The hyperfine ground state of a trapped electron with 44 nuclei

A spin 1/2, S₁, has H = Σ A S₁·I (model values, MHz) with 6 × ³⁹K (I = 3/2, A = 60), 6 × ³⁹K (I = 3/2, A = 50), 8 × ³⁵Cl (I = 3/2, A = 20) and 24 × ²³Na (I = 3/2, A = 12). Bound the lowest energy E₀.

Bounds are rounded outwards (lower ones down, upper ones up), term by term in the sums for δ. Errors come from the printed bounds.

E₀ is at least the sum of the minima of H's parts, and for spins a ≤ b a dot product lies between −a(b+1) and ab. Nucleus by nucleus, E₀ ≥ −6×60×(1/2)×(3/2 + 1) − 6×50×(1/2)×(3/2 + 1) − 8×20×(1/2)×(3/2 + 1) − 24×12×(1/2)×(3/2 + 1) = −1385.

Call the groups' total spins S₂ to S₅. A star of bonds has no sign problem, so by Perron–Frobenius the ground state has each at its largest size, K = 6×3/2 = 9 for S₂, 6×3/2 = 9 for S₃, 8×3/2 = 12 for S₄ and 24×3/2 = 36 for S₅. Lieb–Mattis gives its total spin, S = |9 + 9 + 12 + 36 − 1/2| = 131/2. The collinear state gives E₀ ≤ −(1/2)×(60×9 + 50×9 + 20×12 + 12×36) = −831, and group by group E₀ ≥ −60×(1/2)×(9 + 1) − 50×(1/2)×(9 + 1) − 20×(1/2)×(12 + 1) − 12×(1/2)×(36 + 1) = −902.

Slice the couplings into nested layers, each with one coupling to a sum of spins S(…):
  10 S₁·S₂ ≥ −10×(1/2)×(9 + 1) = −50
  30 S₁·S(2,3) ≥ −30×(1/2)×(18 + 1) = −285
  8 S₁·S(2,3,4) ≥ −8×(1/2)×(30 + 1) = −124
  12 S₁·S(2,3,4,5) ≥ −12×(1/2)×(66 + 1) = −402
So E₀ ≥ −861.

For spin 1/2 and A > 0 the ground state has every group up and the central spin down, mixed with single flip-flops. Its energy is −ΣAK/2 − δ, where the secular equation reads δ = Σ A²K/(2ΣAK + 2δ − A). Here 2ΣAK = 3324 and A²K = 60²×9 = 32400, 50²×9 = 22500, 20²×12 = 4800, 12²×36 = 5184. The right side falls with δ, so upper and lower bounds alternate, starting from half the largest A:
  δ ≤ 30 gives δ ≥ 32400/3324 + 22500/3334 + 4800/3364 + 5184/3372 ≥ 9.74 + 6.74 + 1.42 + 1.53 = 19.43
  δ ≥ 19.43 gives δ ≤ 32400/3302.86 + 22500/3312.86 + 4800/3342.86 + 5184/3350.86 ≤ 9.81 + 6.8 + 1.44 + 1.55 = 19.6
So E₀ ≥ −(3324/4 + 19.6) = −850.6, and E₀ ≤ −850.43.

From above, couple spins of sizes a and b to c (a ⊗ b → c), step by step. In a coupled state Sᵢ acts as gᵢS(X) (projection theorem), with g = 1 at first. Joining X to Y adds the energy G times the product S(X)·S(Y), where G = Σ A gᵢgⱼ over the bonds between them:
  Align S(2,3,4) to 30: g = 3/10 for spin 9 and 2/5 for spin 12.
  S₁ with S(2,3,4), 1/2 ⊗ 30 → 59/2: product (899.75 − 0.75 − 930)/2 = −15.5, G = 60×(3/10) + 50×(3/10) + 20×(2/5) = 41, energy −635.5; g scales by (0.75 − 15.5)/899.75 = −1/61 and 62/61.
  S(1,2,3,4) with S₅, 59/2 ⊗ 36 → 131/2: product (4355.75 − 899.75 − 1332)/2 = 1062, G = 12×(−1/61) = −12/61, energy −12744/61.
So E₀ ≤ −635.5 − 12744/61 < −844.41, with S = 131/2.

Diagonalizing 5 states certifies −850.583 ≤ E₀ ≤ −850.582 MHz. Measured from the upper end, and relative to the 19.582 that it gains below the collinear state, the errors are 2729% for nuclei, 263% for groups, 53% for layers, 0.092% for δ's lower bound on E₀ and 32% for the coupled state. At total Sᶻ = 131/2, ⟨Sᶻ⟩ ≈ −0.488 for S₁, 8.994 for S₂, 8.996 for S₃, 11.999 for S₄ and 35.999 for S₅.